Low levels of a Cornell potential with a Gaussian contact term for charmonium, bounded by tangent power laws

In the continuum in three dimensions, H = −0.625∇² + V(r), in GeV and GeV⁻¹, for two quarks of mass 1.6, with V(r) = −0.5/r + 0.18r − 0.6e^(−r²). A level (n,ℓ) has n radial nodes and angular momentum ℓ. Bound (0,0), (0,1), (1,0), (0,2), (0,3), (1,2), (0,4), (1,3) and (3,0), with errors relative to each level's kinetic energy.

Bounds are rounded outwards (lower ones down, upper ones up). Errors and gaps come from the printed numbers.

Here V′ = 0.5/r² + 0.18 + 1.2r e^(−r²) is positive, and V″ = (1.2 − 2.4r²)e^(−r²) − 1/r³. If V is a convex function of h(r), each tangent c + a h lies below V and bounds every level from below, by min–max. Concavity gives upper bounds. Any contact radius t is valid. The tables round the best t, and give the tangent's a and c, the level in the potential a h, and the bound that results. Errors are measured from the middle of the node count's intervals, in the last table.

For h = −1/r, rV″ + 2V′ = 0.36 − 1.2r(2r² − 3)e^(−r²) is positive, so V is convex in h. Then a = 0.5 + 0.18t² + 1.2t³e^(−t²) and c = 0.36t + 0.6(2t² − 1)e^(−t²). The Coulomb levels give E ≥ c − 0.4a²/N², with N = n + ℓ + 1. This is best where t³V′ = 0.5t + 0.18t³ + 1.2t⁴e^(−t²) equals 1.25N².
level | N | t | a | c | level of a h | lower | error
(0,0) | 1 | 1.07 | 1.1739 | 0.6315 | −0.5512 | 0.080 | 26%
(0,1) | 2 | 2.7 | 1.8283 | 0.9776 | −0.3343 | 0.643 | 20%
(1,0) | 2 | 2.7 | 1.8283 | 0.9776 | −0.3343 | 0.643 | 47%
(0,2) | 3 | 3.7 | 2.964 | 1.3320 | −0.3905 | 0.941 | 19%
(0,3) | 4 | 4.6 | 4.3088 | 1.6560 | −0.4641 | 1.191 | 16%
(1,2) | 4 | 4.6 | 4.3088 | 1.6560 | −0.4641 | 1.191 | 41%
(0,4) | 5 | 5.4 | 5.749 | 1.9440 | −0.5288 | 1.415 | 13%
(1,3) | 5 | 5.4 | 5.749 | 1.9440 | −0.5288 | 1.415 | 35%
(3,0) | 4 | 4.6 | 4.3088 | 1.6560 | −0.4641 | 1.191 | 74%

For h = r², rV″ − V′ = −1.5/r² − 0.18 − 2.4r³e^(−r²) is negative, so V is concave in h. Then a = 0.25/t³ + 0.09/t + 0.6e^(−t²) and c = 0.03(3t² − 25)/t − 0.6(1 + t²)e^(−t²). The oscillator gives E ≤ c + M√(0.625a), with M = 4n + 2ℓ + 3. This is best where t³V′ = 0.5t + 0.18t³ + 1.2t⁴e^(−t²) equals 0.3125M².
level | M | t | a | c | level of a h | upper | error
(0,0) | 3 | 2 | 0.08724 | −0.2499 | 0.7005 | 0.451 | 52%
(0,1) | 5 | 3.3 | 0.03424 | 0.06959 | 0.73144 | 0.802 | 20%
(1,0) | 7 | 4.2 | 0.02480 | 0.1994 | 0.8715 | 1.071 | 44%
(0,2) | 7 | 4.2 | 0.02480 | 0.1994 | 0.8715 | 1.071 | 11%
(0,3) | 9 | 5 | 0.020000 | 0.3000 | 1.0062 | 1.307 | 7.6%
(1,2) | 11 | 5.8 | 0.016799 | 0.3927 | 1.1271 | 1.520 | 18%
(0,4) | 11 | 5.8 | 0.016799 | 0.3927 | 1.1271 | 1.520 | 5.8%
(1,3) | 13 | 6.5 | 0.0147565 | 0.4696 | 1.2485 | 1.719 | 14%
(3,0) | 15 | 7.2 | 0.013170 | 0.5438 | 1.3609 | 1.905 | 33%

For h = r, V″ = (1.2 − 2.4r²)e^(−r²) − 1/r³ is negative, so V is concave in h. Then a = 0.5/t² + 0.18 + 1.2t e^(−t²) and c = −1/t − 0.6(1 + 2t²)e^(−t²). By scaling, E ≤ c + 0.625ε(1.6a)^(2/3), where ε is a node-count bound for −∇² + r.
level | ε | t | a | c | level of a h | upper | error
(0,0) | 2.3382 | 1.75 | 0.44148 | −0.7714 | 1.1591 | 0.388 | 39%
(0,1) | 3.3613 | 3.1 | 0.23228 | −0.3234 | 1.0859 | 0.763 | 10%
(1,0) | 4.088 | 3.9 | 0.21287 | −0.2564 | 1.2461 | 0.990 | 27%
(0,2) | 4.2482 | 4.1 | 0.20974 | −0.2439 | 1.2822 | 1.039 | 3.4%
(0,3) | 5.051 | 4.9 | 0.200825 | −0.20408 | 1.48098 | 1.2769 | 1.6%
(1,2) | 5.6298 | 5.5 | 0.19653 | −0.1818 | 1.6271 | 1.446 | 4.6%
(0,4) | 5.7945 | 5.7 | 0.195389 | −0.17544 | 1.66818 | 1.4928 | 0.95%
(1,3) | 6.3322 | 6.2 | 0.193007 | −0.1613 | 1.8081 | 1.647 | 2.6%
(3,0) | 6.7868 | 6.7 | 0.19114 | −0.1493 | 1.9254 | 1.777 | 13%

A validated node count gives the true levels. They are shown with the gap between the best bounds above, the uncertified kinetic energy and mean radius, and the local power 1 + rV″/V′ there:
level | E between | envelope gap | ⟨T⟩ | ⟨r⟩ | power
(0,0) | 0.2029 and 0.2030 | 65% | 0.475 | 1.62 | −0.92
(0,1) | 0.7235 and 0.7236 | 30% | 0.395 | 3.00 | 0.50
(1,0) | 0.8629 and 0.8630 | 74% | 0.468 | 3.67 | 0.66
(0,2) | 1.0242 and 1.0243 | 22% | 0.436 | 4.04 | 0.71
(0,3) | 1.26910 and 1.26911 | 17% | 0.497 | 4.90 | 0.79
(1,2) | 1.4201 and 1.4202 | 46% | 0.556 | 5.46 | 0.83
(0,4) | 1.48749 and 1.48750 | 14% | 0.558 | 5.68 | 0.84
(1,3) | 1.6311 and 1.6312 | 38% | 0.609 | 6.22 | 0.87
(3,0) | 1.6863 and 1.6864 | 87% | 0.672 | 6.55 | 0.88

Of the eight steps between these levels in order of energy, the envelopes prove (0,0) < (0,1) and (0,2) < (0,3). Convexity in −1/r itself (Baumgartner–Grosse–Martin) puts (1,0) above (0,1), (1,2) above (0,3) and (1,3) above (0,4), in fact by 0.14, 0.15 and 0.14. Concavity in r² puts (1,0) below (0,2) and (1,2) below (0,4), in fact by 0.16 and 0.067.